The anatomy of a DQG certificate for CH₃SH⁺ with C–H1 at 2.2 Å, (11e, 11o)

The model geometry is Cs, with these bond lengths in Å: C–S 1.78; C–H1 1.09; C–H2, C–H3 1.10; S–H4 1.36. Angles: H1–C–S 108°, H2–C–S 109°, H4–S–C 99°. Dihedrals: H2–C–S–H4 59°, H1–C–S–H4 180°. From there C–H1 is set to 2.2 Å, the pieces moving rigidly. H is the Coulomb Hamiltonian of 11 electrons in the 11 natural orbitals of a ²A″ CASSCF/cc-pVDZ solution, with 7 inner orbitals (6 a′, 1 a″) kept full. This finite model is defined by its integrals in double precision, and its lower bounds say nothing about the continuum.

Orbitals (Cs labels; main atomic weights):
1 (a′): σ(C–S, C–H); C 2s 45%, H2/H3 1s 32%
2 (a′): σ(S–H4); S 3p 50%, H4 1s 30%
3 (a″): σ(C–H2, C–H3); C 2p 57%, H2/H3 1s 37%
4 (a′): σ(C–S); S 3p 49%, C 2p 36%
5 (a′): σ(C–H1); C 2p 46%, H1 1s 44%
6 (a″): S 3p
7 (a′): σ*(C–H1); H1 1s 55%, C 2p 36%
8 (a′): σ*(C–S); C 2p 43%, S 3p 34%
9 (a′): σ*(S–H4); H4 1s 51%, S 3p 35%
10 (a″): σ*(C–H2, C–H3); H2/H3 1s 57%, C 2p 37%
11 (a′): σ*(C–H2, C–H3); H2/H3 1s 54%, C 2s 23%

The determinant Φ with occupations |22222100000⟩ and unpaired spins up lies at −437.2156 hartree. E is H's lowest doublet eigenvalue, in millihartree (mEh) from there, and −E will be called the correlation energy. Which spin and symmetry blocks of the D, Q and G conditions carry the lower bound, and which squares hold its slack?

Energy bounds are rounded outwards (lower ones down, upper ones up). The gaps and percentages that follow come from the printed numbers, except the channels' shares in Φ and Ψ, which are rounded to add up to 100%.

⟨H⟩ is linear in the one- and two-electron density matrices (the moments), so its minimum under conditions that every state obeys is a lower bound, here certified in interval arithmetic. The minimizing moments are called the optimum. With annihilators a, occupations n = a†a and their total N, ⟨B†B⟩ ≥ 0 for any linear combination B of monomials aa (D), a†a† (Q) or a†a (G). The moments are averaged over the doublet (Φ's and Ψ's below, too), and obey the sum rules ⟨S²⟩ = 3/4 and ⟨X(N − 11)⟩ = 0 for X = 1 or a†a. So the 11 electrons form 35/2 singlet and 75/2 triplet pairs, as do the 11 holes. The singlet operators are P(p,q) = (a_p↑a_q↓ + a_q↑a_p↓)/√2, P(p,p) = a_p↑a_p↓ and C(p,q) = (a†_p↑a_q↑ + a†_p↓a_q↓)/√2, and the triplets are represented by R(p,q) = a_p↑a_q↑ and M(p,q) = a†_p↑a_q↓. Each condition thus splits into a singlet and a triplet channel, which are matrices with a row for each operator.

Full CI (52,128 ²A″ functions) gives a state Ψ with the leading weights |22222100000⟩ 0.818, |22220120000⟩ 0.127, |20222100200⟩ 0.0048, |22202102000⟩ 0.0046, |12122100011⟩ 0.0035, |22022100020⟩ 0.0033 and occupations 1.982, 1.975, 1.974, 1.969, 1.723, 1.002, 0.276, 0.030, 0.026, 0.022, 0.020. Another doublet lies only about 66 mEh higher, so an optimum may resemble a mixture of states more than Ψ. Ψ proves E ≤ −162.5 and is numerically exact, so a lower bound's gap to that is its own slack. DQG gives E ≥ −196.0 in 4.4 s, a gap of 33.5 mEh, or 21% of the correlation energy.

The multipliers found write H − L = Σ w B†B, with L the bound and w ≥ 0 in mEh, up to the sum rules and the spin average. So in Φ the squares add up to −L = 196 mEh. These are the largest, with the leading terms of each normalized B (all such details are uncertified).
block | terms of B that annihilate Φ | its other terms | w | ⟨B†B⟩ in Φ | product
G singlet A′ | 0.41 C(4,8) − 0.37 C(9,9) + 0.25 C(1,11) + … | −0.28 C(2,2) − 0.20 C(6,6) + 0.19 C(1,1) + 0.18 C(3,3) + 0.10 C(7,5) + … | 1566 | 0.027 | 42.3
G singlet A′ | 0.57 C(3,10) − 0.44 C(1,11) − 0.23 C(8,8) + … | −0.16 C(4,4) + 0.13 C(3,3) − 0.12 C(2,2) + 0.10 C(5,5) − 0.09 C(7,5) + … | 925 | 0.024 | 22.2
G singlet A′ | 0.46 C(7,7) − 0.40 C(5,7) + 0.24 C(1,5) + … | 0.46 C(5,5) − 0.18 C(1,1) − 0.15 C(7,5) − 0.12 C(3,3) − 0.12 C(4,4) + … | 534 | 0.025 | 13.4
G singlet A′ | 0.52 C(5,7) + 0.36 C(1,5) − 0.36 C(1,11) + … | 0.20 C(7,5) − 0.08 C(1,1) + 0.07 C(4,4) + 0.05 C(7,1) − 0.04 C(5,5) + … | 272 | 0.045 | 12.2
That is 46% of the sum.

In Ψ they add up to the gap, and the bound would be exact if every B annihilated Ψ. These are the largest there.
block | terms of B that annihilate Φ | its other terms | w | ⟨B†B⟩ in Ψ | product
G singlet A′ | 0.41 C(4,8) − 0.37 C(9,9) + 0.25 C(1,11) + … | −0.28 C(2,2) − 0.20 C(6,6) + 0.19 C(1,1) + 0.18 C(3,3) + 0.10 C(7,5) + … | 1566 | 0.0014 | 2.19
G singlet A′ | 0.52 C(5,7) + 0.36 C(1,5) − 0.36 C(1,11) + … | 0.20 C(7,5) − 0.08 C(1,1) + 0.07 C(4,4) + 0.05 C(7,1) − 0.04 C(5,5) + … | 272 | 0.0054 | 1.47
G singlet A′ | 0.57 C(3,10) − 0.44 C(1,11) − 0.23 C(8,8) + … | −0.16 C(4,4) + 0.13 C(3,3) − 0.12 C(2,2) + 0.10 C(5,5) − 0.09 C(7,5) + … | 925 | 0.0014 | 1.30
G singlet A′ | 0.47 C(1,8) − 0.40 C(4,8) + 0.35 C(1,4) + … | −0.14 C(4,4) + 0.12 C(1,1) − 0.08 C(5,5) + 0.05 C(6,6) + 0.05 C(3,3) + … | 405 | 0.0028 | 1.13
That is 18% of the sum.

Each channel's share of those two sums, over all its squares before rounding, and the bound without it:
channel | rows | in Φ | in Ψ | E ≥ without it | factor on the gap
D singlet | 66 | 13% | 8% | −203.0 | ×1.21
D triplet | 55 | < 1% | 6% | −200.0 | ×1.12
Q singlet | 66 | 10% | 10% | −211.6 | ×1.47
Q triplet | 55 | < 1% | 2% | −196.2 | ×1.01
G singlet | 121 | 59% | 53% | −1739 | ×47.1
G triplet | 121 | 18% | 21% | −222.2 | ×1.78

Without the G singlet, the optimum violates G, for example on orbitals 5 [σ(C–H1)], 7 [σ*(C–H1)] and 8 [σ*(C–S)]. Take B₁ = a†₅↑a₈↑ and B₂ = a†₇↑a₈↑.
rounded mean of | Ψ | optimum
B₁†B₁ = (1−n₅↑)n₈↑ = n₈↑ − n₅↑n₈↑ | 0.003 | 0.109
B₂†B₂ = (1−n₇↑)n₈↑ = n₈↑ − n₇↑n₈↑ | 0.013 | 0.089
B₁†B₂ = −n₈↑a†₇↑a₅↑ | 0.000 | 0.179
In the last column the cross term's size exceeds the Cauchy–Schwarz limit √(0.109×0.089) = 0.098. For B = B₁ − B₂, ⟨B†B⟩ = 0.109 + 0.089 − 2×0.179 = −0.160, against 0.016 in Ψ.

Without the G triplet, the optimum violates G, for example on orbitals 4 [σ(C–S)] and 8 [σ*(C–S)]. Take B₁ = a†₈↑a₄↓ and B₂ = a†₄↑a₈↓.
rounded mean of | Ψ | optimum
B₁†B₁ = n₄↓(1−n₈↑) = n₄↓ − n₄↓n₈↑ | 0.977 | 0.966
B₂†B₂ = (1−n₄↑)n₈↓ = n₈↓ − n₄↑n₈↓ | 0.008 | 0.002
B₁†B₂ = a†₄↓a₈↑a†₄↑a₈↓ = −a†₄↑a†₄↓a₈↓a₈↑ | 0.074 | 0.113
In the last column the cross term's size exceeds the Cauchy–Schwarz limit √(0.966×0.002) = 0.044. For B = B₁ − 6B₂, ⟨B†B⟩ = 0.966 + 36×0.002 − 12×0.113 = −0.318, against 0.377 in Ψ.

Without the Q singlet, the optimum violates Q, for example on orbital 6 [S 3p]. For B = a†₆↑a†₆↓, B†B = (1−n₆↑)(1−n₆↓) = 1 − n₆↑ − n₆↓ + n₆↑n₆↓ has the mean 0.001 in Ψ, but −0.061 in that optimum.

Without the D singlet, the optimum violates D, for example on orbitals 5 [σ(C–H1)] and 7 [σ*(C–H1)]. Take B₁ = a₅↓a₅↑ and B₂ = a₇↓a₇↑.
rounded mean of | Ψ | optimum
B₁†B₁ = n₅↑n₅↓ | 0.857 | 0.817
B₂†B₂ = n₇↑n₇↓ | 0.134 | 0.116
B₁†B₂ = a†₅↑a†₅↓a₇↓a₇↑ | −0.338 | −0.341
In the last column the cross term's size exceeds the Cauchy–Schwarz limit √(0.817×0.116) = 0.308. For B = B₁ + 2B₂, ⟨B†B⟩ = 0.817 + 4×0.116 − 4×0.341 = −0.083, against 0.041 in Ψ.

Without the D triplet, the optimum violates D, for example on orbitals 3 [σ(C–H2, C–H3)] and 10 [σ*(C–H2, C–H3)]. For B = a₁₀↑a₃↑, B†B = n₃↑n₁₀↑ has the mean 0.0028 in Ψ, but −0.0013 in that optimum.

Dropping a single symmetry block of G gives these lower bounds, and factors on the gap.
symmetry | rows | singlet | triplet
A′ | 73 | −1703 (×46.0) | −221.5 (×1.76)
A″ | 48 | −211.0 (×1.45) | −197.6 (×1.05)